Using the spin of an open shell in a 2-RDM bound: 5 electrons in 5 orbitals of CrF₄⁺

CrF₄⁺, tetrahedral at the metal. Bond lengths in Å: Cr–F2, Cr–F3 1.76. We keep 5 electrons in 5 localized ROHF/def2-SVP orbitals of the doublet, and freeze the other 54. Filled in the mean field: 1 = σ(Cr–F2), 2 = σ(Cr–F3). Half filled: 3 = dz²(Cr). Empty: 4 = dxy(Cr), 5 = σ*(F2–Cr–F3).

H = Σ h_pq E_pq + ½ Σ (pq|rs)(E_pq E_rs − δ_qr E_ps), where E_pq = a_p†a_q + b_p†b_q, and a and b annihilate up and down electrons. Our bounds are for this finite model, defined by these rounded integrals, with h_pq = h_qp, (pq|rs) = (qp|rs) = (rs|pq) and all others zero. Repulsion integrals under 4 were replaced by their mean field. All energies are in millihartree.
h11 = −2892, h22 = −2892, h33 = −2884, h44 = −2499, h55 = −2632, h12 = 9, h13 = 12, h14 = −86, h15 = 137, h23 = 12, h24 = −86, h25 = −137, h34 = 58
(11|11) = 752, (11|22) = 275, (11|33) = 435, (11|44) = 409, (11|55) = 455, (22|22) = 752, (22|33) = 435, (22|44) = 409, (22|55) = 455, (33|33) = 839, (33|44) = 584, (33|55) = 639, (44|44) = 517, (44|55) = 510, (55|55) = 579
(13|13) = 7, (14|14) = 66, (15|15) = 99, (23|23) = 7, (24|24) = 66, (25|25) = 99, (34|34) = 24, (35|35) = 17, (45|45) = 33
(11|14) = −89, (11|15) = 104, (11|23) = −6, (11|24) = 42, (11|25) = 60, (11|34) = −14, (11|35) = −10, (11|45) = −67, (22|13) = −6, (22|14) = 42, (22|15) = −60, (22|24) = −89, (22|25) = −104, (22|34) = −14, (22|35) = 10, (22|45) = 67, (33|12) = −17, (33|14) = 95, (33|15) = −131, (33|24) = 95, (33|25) = 131, (44|12) = −5, (44|14) = 61, (44|15) = −68, (44|24) = 61, (44|25) = 68, (55|12) = −13, (55|13) = −5, (55|14) = 50, (55|15) = −77, (55|23) = −5, (55|24) = 50, (55|25) = 77, (55|34) = −12
(12|15) = 6, (12|25) = −6, (13|34) = 8, (13|35) = −6, (14|15) = −76, (14|24) = 19, (14|25) = 19, (14|45) = 14, (15|24) = −19, (15|25) = −28, (15|45) = −18, (23|34) = 8, (23|35) = 6, (24|25) = 76, (24|45) = −14, (25|45) = −18, (35|45) = 7

How cheaply can we narrow the window on the energy E of the lowest doublet, and how much comes from its spin alone? The variational 2-RDM (two-electron reduced density matrix) lower bound, or bootstrap, is a semidefinite program. Its unknowns are the one- and two-body moments (expectation values), and it minimizes ⟨H⟩ under conditions that the true state meets. The moments that it finds, the minimizer, need not be those of any state. They can be taken real, and averaged over spin rotations. For an open shell, averaging over rotations makes the program smaller but the bound weaker. We start with the sum rules ⟨N⟩ = 5, ⟨E_pq N⟩ = 5⟨E_pq⟩ and ⟨S²⟩ = ¾, and with ⟨O†O⟩ ≥ 0 for every O that removes two electrons (the P condition), adds two (Q) or moves one (G). Our plan from the start is to take the state with Sz = S in place of the average over rotations. In the first step we compare that with some cheap conditions, and then we set a target for the gap. At each later step we try further conditions, going on to larger ones, up to a limit, if none gains much. We shortlist them by their results, and from that list keep the cheapest that meets the target, or else the cheapest that gains at least two thirds as much as the best.

For orbital 1, say, α1 = a1†a1, β1 = b1†b1, α1′ = 1 − α1, n1 = E11, q1 = n1 − 1, S1 is its spin, and z1, s1 and d1 project on zero, single and double occupation. A configuration lists the number of electrons in each orbital. The upper bound comes from a trial state, here the lowest doublet eigenvector, at −10175.299. Its main configurations, with their weights rounded down, are 22100 94.3%, 20111 0.96%, 02111 0.96%, 20102 0.73%, 02102 0.73%, 20120 0.36%. Numbers are computed in floating point unless they are called proved. Proved bounds are rounded outwards. Unproved energies and gains can be off by 1 in their last digit, as we round them so that they add up. Working uses the printed numbers, an expectation value given without working uses the unrounded moments, and a 0 may be a small number rounded.

Step 1. P, Q and G give −10179.865, which leaves a gap of 4.566. We show a few of the moments, rounded, in units of 10⁻⁴. We mostly pick ones that differ a lot from the trial state's, or that a test below depends on.
moment | meaning | trial state | minimizer
d5 | σ*(F2–Cr–F3) doubly occupied | 168 | 219
n4 | electrons in dxy(Cr) | 429 | 577
z1 | σ(Cr–F2) empty | 210 | 235
S1·S2 | spin correlation of σ(Cr–F2) and σ(Cr–F3) | −12 | −48
S1·S4 | spin correlation of σ(Cr–F2) and dxy(Cr) | −18 | −6
S3·S5 | spin correlation of dz²(Cr) and σ*(F2–Cr–F3) | 10 | 107
E51² | a pair from σ(Cr–F2) to σ*(F2–Cr–F3) | −1681 | −1892
Against the trial state, the minimizer changes the terms of H that move no electrons by +6.53. Among the others, it saves most on moving a pair from σ(Cr–F2) to σ*(F2–Cr–F3) (−2.09), then a pair from σ(Cr–F3) to σ*(F2–Cr–F3) (−2.09), then an electron from σ(Cr–F2) to dxy(Cr) (−1.29).

In this step we search separately for inequalities that involve the total spin, and reserve up to two numbered tests for them, even if other kinds of test promise more. To find the other numbered tests, we scan thousands of simple inequalities and equations at the minimizer, and pick a few that it breaks, favouring short ones with a large estimated gain.

(1) Let T = S4 + S5, the spin of dxy(Cr) and σ*(F2–Cr–F3), and R = S − T. They must couple to spin ½, so T·S = ½(S² + T² − R²) is 0 if T² = 0, and otherwise has these ranges: T² = ¾, −¼ to ¾; T² = 2, −½ to 1. So T² − T·S ≥ 0.
⟨T·R⟩ = ⟨S1·S4 + S2·S4 + S3·S4 + S1·S5 + S2·S5 + S3·S5⟩ = −6 + (−6) + 3 + (−21) + (−21) + 107 = 56
With T·S = T² + T·R, ⟨T² − T·S⟩ = ⟨−T·R⟩ = −56, which is impossible. The trial state gives 50.

(2) While σ(Cr–F2) holds one electron, the other orbitals have spin 0 or 1, to make ½ in all. Then S1·S = ½(S² + S1² − (S − S1)²) is ¾ or −¼. So S1·S ≥ −¼ s1.
⟨S1·S⟩ = ⟨¾ s1 + S1·S2 + S1·S3 + S1·S4 + S1·S5⟩ = ¾(109) + (−48) + (−55) + (−6) + (−21) ≈ −48
⟨¼ s1 + S1·S⟩ = ¼(109) + (−48) = −20.75, which is impossible. The trial state gives 10.7. Mixing in 20.75/31.45 ≈ 66% of the trial state would repair it, so alone it can close at most that much of the gap.

(3) The spin of dz²(Cr) can couple to σ*(F2–Cr–F3) only while that holds one electron, and S3·S5 is −¾ in a singlet and ¼ in a triplet. So S3·S5 ≤ ¼ s5.
⟨¼ s5 − S3·S5⟩ = ¼(216) − 107 = −53, which is impossible. The trial state gives 56. So alone it can close at most 53/109 ≈ 49% of the gap.

Erdahl's T1 condition is ⟨O†O + OO†⟩ ≥ 0 for any sum O of products of three annihilators. The three-body terms cancel. T2 is like T1, but for products of a creator followed by two annihilators. T2′ extends T2 by letting each of its two squares add its own single annihilators, on any of the same orbitals, to O. Braces limit O to some orbitals. Three sets in braces give the orbitals for each of O's three factors. We can ask that a few orbitals have a positive reduced density matrix, with only the electron numbers and spins that the other orbitals can complete. Its higher moments are new unknowns, shared with any other condition on those orbitals.
A condition's cost is its number of Lagrange multipliers: one for an equation or inequality, and r(r + 1)/2 for each spin block with r rows, which makes 1000 for P, Q and G. Its least eigenvalue is that of its matrix at the current minimizer, in the moments' units, with a row for each distinct product of operators. Its gain is the rise in the bound when we add it and solve again. A density matrix has a row for each allowed state. Higher moments are chosen to make the least eigenvalue as large as possible, even where kept conditions share them.
Instead of averaging over rotations, we can take the member |ψ⟩ of the multiplet with Sz = S. Its up and down moments are then separate unknowns, the sum rules say that N↑ − 3, N↓ − 2 and S₊ = Σ a_p†b_p annihilate it, and each block has one change in Sz instead of one spin.
To search for good orbitals for a type of condition, we estimate the gains of many choices, solve with up to three of the most promising, and list the best. Other candidates may just take the orbitals of a numbered test. In all we solve with 17 conditions, and list 10.
condition | cost | least eigenvalue | gain
(3) alone | 1 | – | 0.193
(2) alone | 1 | – | 0.020
(2) for every choice of orbitals | 5 | – | 0.044
(1) for every choice of orbitals | 10 | – | 0.086
(3) for every choice of orbitals | 20 | – | 0.193
density matrix of {3,4,5} | 103 | −8.5 | 0.623
T2′ on {4,5}†{5}{1,2} | 146 | −60 | 0.394
T1 on {1,2,4,5} | 220 | −62 | 1.504
T1 on {1,3}{1,4,5}{2,3,5} | 396 | −135 | 2.643
P, Q and G for Sz = S | 2795 | – | 3.197
Taking Sz = S gains most in this table, but we put a low cap on the others' cost. Adding all of T1 instead would gain 3.706 at a cost of 875. As planned, we take Sz = S from now on, and the gap falls to 1.369. We set a target of 0.2.

Step 2.
moment | meaning | trial state | minimizer
n4n5 | electrons in dxy(Cr) times electrons in σ*(F2–Cr–F3) | 225 | 333
q3n5 | excess electrons in dz²(Cr) times electrons in σ*(F2–Cr–F3) | 0 | −56
α3 − β3 | spin density of dz²(Cr) | 9941 | 9909
α4 − β4 | spin density of dxy(Cr) | 54 | 79
E51E52 | electrons from σ(Cr–F2) to σ*(F2–Cr–F3) and from σ(Cr–F3) to σ*(F2–Cr–F3) | 569 | 763

The negative eigenvalues of the whole T1 matrix, over spin orbitals, add up to −498 in those units, with most weight on products of the orbitals 125 (17%), 124 (13%), 345 (9%) and 355 (6%). Those of T2 add up to −2388, led by 5†14 (5%), 5†24 (5%), 1†35 (4%) and 2†35 (4%).

(4) In a doublet, the spins of dz²(Cr) and dxy(Cr) are correlated equally along every axis, since S3·S4 − 3 S3z S4z has spin 2, which can't couple ½ to ½.
⟨S3·S4 − 3 S3z S4z⟩ = ⟨−½ α3α4 + ½ β3α4 + ½ α3β4 − a3†b4†b3a4 − ½ β3β4⟩ = −½(226) + ½(23) + ½(173) − (−5) − ½(1) = −10.5, which is impossible.

(5) X = α3 + β3 + α5 − 1 takes integer values, so X(X − 1) ≥ 0.
⟨½X(X − 1)⟩ = ⟨1 − α3 − β3 − α5 + α3β3 + α3α5 + β3α5⟩ = 10000 − 9945 − 36 − 342 + 0 + 290 + 16 = −17, which is impossible. The trial state gives 2.

Spin-resolved P, Q and G count only the part of O|ψ⟩ whose spin equals its Sz = M ≥ 0. With O′ = [S₊, O] and O″ = [S₊, O′], its squared norm is ⟨O†O⟩ − ⟨O′†O′⟩/(2M + 2) + ⟨O″†O″⟩/(2(2M + 2)(2M + 3)). The quadrupole sum rules say that all two-body operators of spin 2 have zero expectation in a doublet. The Brillouin conditions are ⟨[H, E_pq]⟩ = 0, which holds in any eigenstate.
We solve with 15 conditions, and list 12.
condition | cost | least eigenvalue | gain
(5) alone | 1 | – | 0.023
Brillouin conditions | 10 | – | 0.000
(5) for every choice of orbitals | 20 | – | 0.055
quadrupole sum rules | 55 | – | 0.096
T1 on {1,2,5} | 92 | −24 | 0.119
T2′ on {2,3} | 216 | −5.5 | 0.005
density matrices of all pairs | 260 | – | 0.058
T2 on {3}†{1,2}{1,2,4,5} | 336 | −22 | 0.141
spin-resolved P | 380 | −2.7 | 0.013
spin-resolved Q | 380 | −4.3 | 0.016
density matrices of {1,2,3}, {1,2,4} and {1,2,5} | 615 | – | 0.573
spin-resolved G | 1600 | −8.6 | 0.162
Nothing comes from the Brillouin conditions, since P, Q and G are the same in any orbitals, so that no rotation of the minimizer can lower its energy. We keep the density matrices of {1,2,3}, {1,2,4} and {1,2,5}, and the gap falls to 0.796.

Step 3. The unit is now 10⁻⁵.
moment | meaning | trial state | minimizer
s3 | dz²(Cr) singly occupied | 99977 | 99874
q3n5 | excess electrons in dz²(Cr) times electrons in σ*(F2–Cr–F3) | −5 | −221
α3 − β3 | spin density of dz²(Cr) | 99410 | 99251
α4 − β4 | spin density of dxy(Cr) | 542 | 698
E41E52 | electrons from σ(Cr–F2) to dxy(Cr) and from σ(Cr–F3) to σ*(F2–Cr–F3) | −6552 | −7121

The negative eigenvalues of T1 add up to −1954, led by 124 (10%), 125 (9%), 145 (7%) and 245 (7%). Those of T2 add up to −8841, led by 5†14 (4%), 5†24 (4%), 4†15 (3%) and 4†25 (3%).

(6) In a doublet, the spins of σ(Cr–F2) and σ(Cr–F3) are correlated equally along every axis, since S1·S2 − 3 S1z S2z has spin 2, which can't couple ½ to ½.
⟨S1·S2 − 3 S1z S2z⟩ = ⟨−½ α1′α2′ + ½ β1′α2′ + ½ α1′β2′ − a1†b2†b1a2 − ½ β1′β2′⟩ = −½(121) + ½(242) + ½(242) − 107 − ½(183) = −17, which is impossible.

We solve with 17 conditions, and list 12.
condition | cost | least eigenvalue | gain
quadrupole sum rules | 55 | – | 0.072
T2 on {3}†{1}{1,4,5} | 62 | −6.6 | 0.000
T1 on {1,4,5} | 92 | −17 | 0.012
T2′ on {3,4} | 216 | −12 | 0.000
density matrices of all pairs | 260 | – | 0.004
spin-resolved P | 380 | −27 | 0.005
spin-resolved Q | 380 | −25 | 0.008
density matrices of {1,3,4}, {2,4,5} and {3,4,5} | 615 | – | 0.133
T1 on {1,2,4,5} | 620 | −127 | 0.231
density matrices of {1,3,4}, {1,4,5}, {2,4,5} and {3,4,5} | 820 | – | 0.188
T2 on {1,2,4,5}†{3}{3,4,5} | 884 | −59 | 0.014
spin-resolved G | 1600 | −42 | 0.048
The last addition has cut the gain of the density matrices of all pairs from 0.058 to 0.004. We keep T1 on {1,2,4,5}, and the gap falls to 0.565.

Step 4.
moment | meaning | trial state | minimizer
q3 | excess electrons in dz²(Cr) | −23 | −148
s3 | dz²(Cr) singly occupied | 99977 | 99847
α3 − β3 | spin density of dz²(Cr) | 99410 | 99253
α4 − β4 | spin density of dxy(Cr) | 542 | 642
E41E52 | electrons from σ(Cr–F2) to dxy(Cr) and from σ(Cr–F3) to σ*(F2–Cr–F3) | −6552 | −7078
Against the trial state, the minimizer changes the terms of H that move no electrons by +1.52. Among the others, it saves most on moving two electrons from σ(Cr–F2) and σ(Cr–F3) to dxy(Cr) and σ*(F2–Cr–F3) (−0.40), then an electron from σ(Cr–F2) to dxy(Cr) (−0.20), then an electron from σ(Cr–F3) to dxy(Cr) (−0.20).

The negative eigenvalues of T1 add up to −1178, led by 124 (11%), 123 (10%), 345 (10%) and 145 (6%). Those of T2 add up to −5263, led by 3†12 (4%), 1†35 (4%), 2†35 (4%) and 5†14 (3%).

(7) In a doublet, the spins of σ(Cr–F2) and dz²(Cr) are correlated equally along every axis, since 3 S1z S3z − S1·S3 has spin 2, which can't couple ½ to ½.
⟨3 S1z S3z − S1·S3⟩ = ⟨−½ α1′α3 + ½ β1′α3 + ½ α1′β3 + a1†b3†b1a3 − ½ β1′β3⟩ = −½(2651) + ½(2313) + ½(27) + 232 − ½(171) = −9, which is impossible.

We solve with 19 conditions, and list 12. From a long list like this one we also drop some at random, but never the best of all.
condition | cost | least eigenvalue | gain
Brillouin conditions | 10 | – | 0.015
quadrupole sum rules | 55 | – | 0.018
T2 on {1,2,5}†{3}{3,4} | 168 | −16 | 0.001
spin-resolved P | 380 | −8.5 | 0.005
spin-resolved Q | 380 | −4.2 | 0.002
T1 on {1,2,3,4} | 620 | −65 | 0.043
density matrices of {1,3,4}, {2,3,4}, {2,4,5} and {3,4,5} | 820 | – | 0.072
density matrices of {1,3,4}, {1,4,5}, {2,4,5} and {3,4,5} | 820 | – | 0.129
spin-resolved G | 1600 | −39 | 0.029
T2′ on {1,3,4} | 1896 | −15 | 0.001
all of T1 | 2660 | −123 | 0.190
T2 on {2,3,4,5}†{1,3}{1,2,3,4} | 5112 | −44 | 0.017
We keep the density matrices of {1,3,4}, {1,4,5}, {2,4,5} and {3,4,5}, and the gap falls to 0.436.

Step 5.
moment | meaning | trial state | minimizer
q3 | excess electrons in dz²(Cr) | −23 | −81
s3 | dz²(Cr) singly occupied | 99977 | 99913
α3 − β3 | spin density of dz²(Cr) | 99410 | 99323
α4 − β4 | spin density of dxy(Cr) | 542 | 600
E51E42 | electrons from σ(Cr–F2) to σ*(F2–Cr–F3) and from σ(Cr–F3) to dxy(Cr) | 6552 | 7256

The negative eigenvalues of T1 add up to −602, led by 245 (9%), 124 (9%), 123 (9%) and 145 (8%). Those of T2 add up to −2525, led by 3†12 (4%), 5†15 (3%), 5†25 (3%) and 5†24 (3%).

(8) In a doublet, the spins of dxy(Cr) and σ*(F2–Cr–F3) are correlated equally along every axis, since 3 S4z S5z − S4·S5 has spin 2, which can't couple ½ to ½.
⟨3 S4z S5z − S4·S5⟩ = ⟨½ α4α5 − ½ β4α5 − ½ α4β5 + a4†b5†b4a5 + ½ β4β5⟩ = ½(131) − ½(1049) − ½(1100) + 953 + ½(93) = −9.5, which is impossible.

We solve with 12 conditions, and list 10.
condition | cost | least eigenvalue | gain
quadrupole sum rules | 55 | – | 0.020
spin-resolved P | 380 | −6.0 | 0.003
spin-resolved Q | 380 | −6.4 | 0.002
density matrices of {1,3,5}, {2,3,4} and {2,3,5} | 615 | – | 0.009
T1 on {1,2,3,5} | 620 | −30 | 0.013
spin-resolved G | 1600 | −17 | 0.021
T2′ on {1,2,3} | 1896 | 10 | 0.000
all of T1 | 2660 | −81 | 0.093
T2 on {1,2,3,4,5}†{2,4,5}{2,3,4,5} | 12060 | −53 | 0.066
all of T2 | 33350 | −102 | 0.433
We keep all of T2, and the gap falls to 0.003.

That meets the target. All three spin-resolved conditions and the quadrupole sum rules, in place of our additions, would leave 1.144. Leaving out each addition in turn would lose 0.000, 0.000, 0.001 and 0.433. So the density matrices of {1,3,4}, {1,4,5}, {2,4,5} and {3,4,5}, the costliest that the target can spare, could now be dropped, which would save 820 and leave a gap of 0.004. For comparison, P, Q and G for Sz = S would leave 0.429 with all of T1 at a cost of 2660, or 0.004 with all of T2′ at a cost of 36960.

For the conditions that we kept, the Lagrange multipliers write H as a constant plus terms with nonnegative expectation values (a sum-of-squares certificate, too long to print). Rounding them and the trial state, checking in exact arithmetic and rounding the result outwards proves −10175.303 ≤ E ≤ −10175.299.
Evaluating the certificate in the trial state shows where the remaining gap is, rounded so as to add up: 0.001 in G and 0.002 in all of T2. The other conditions have under 0.001 each.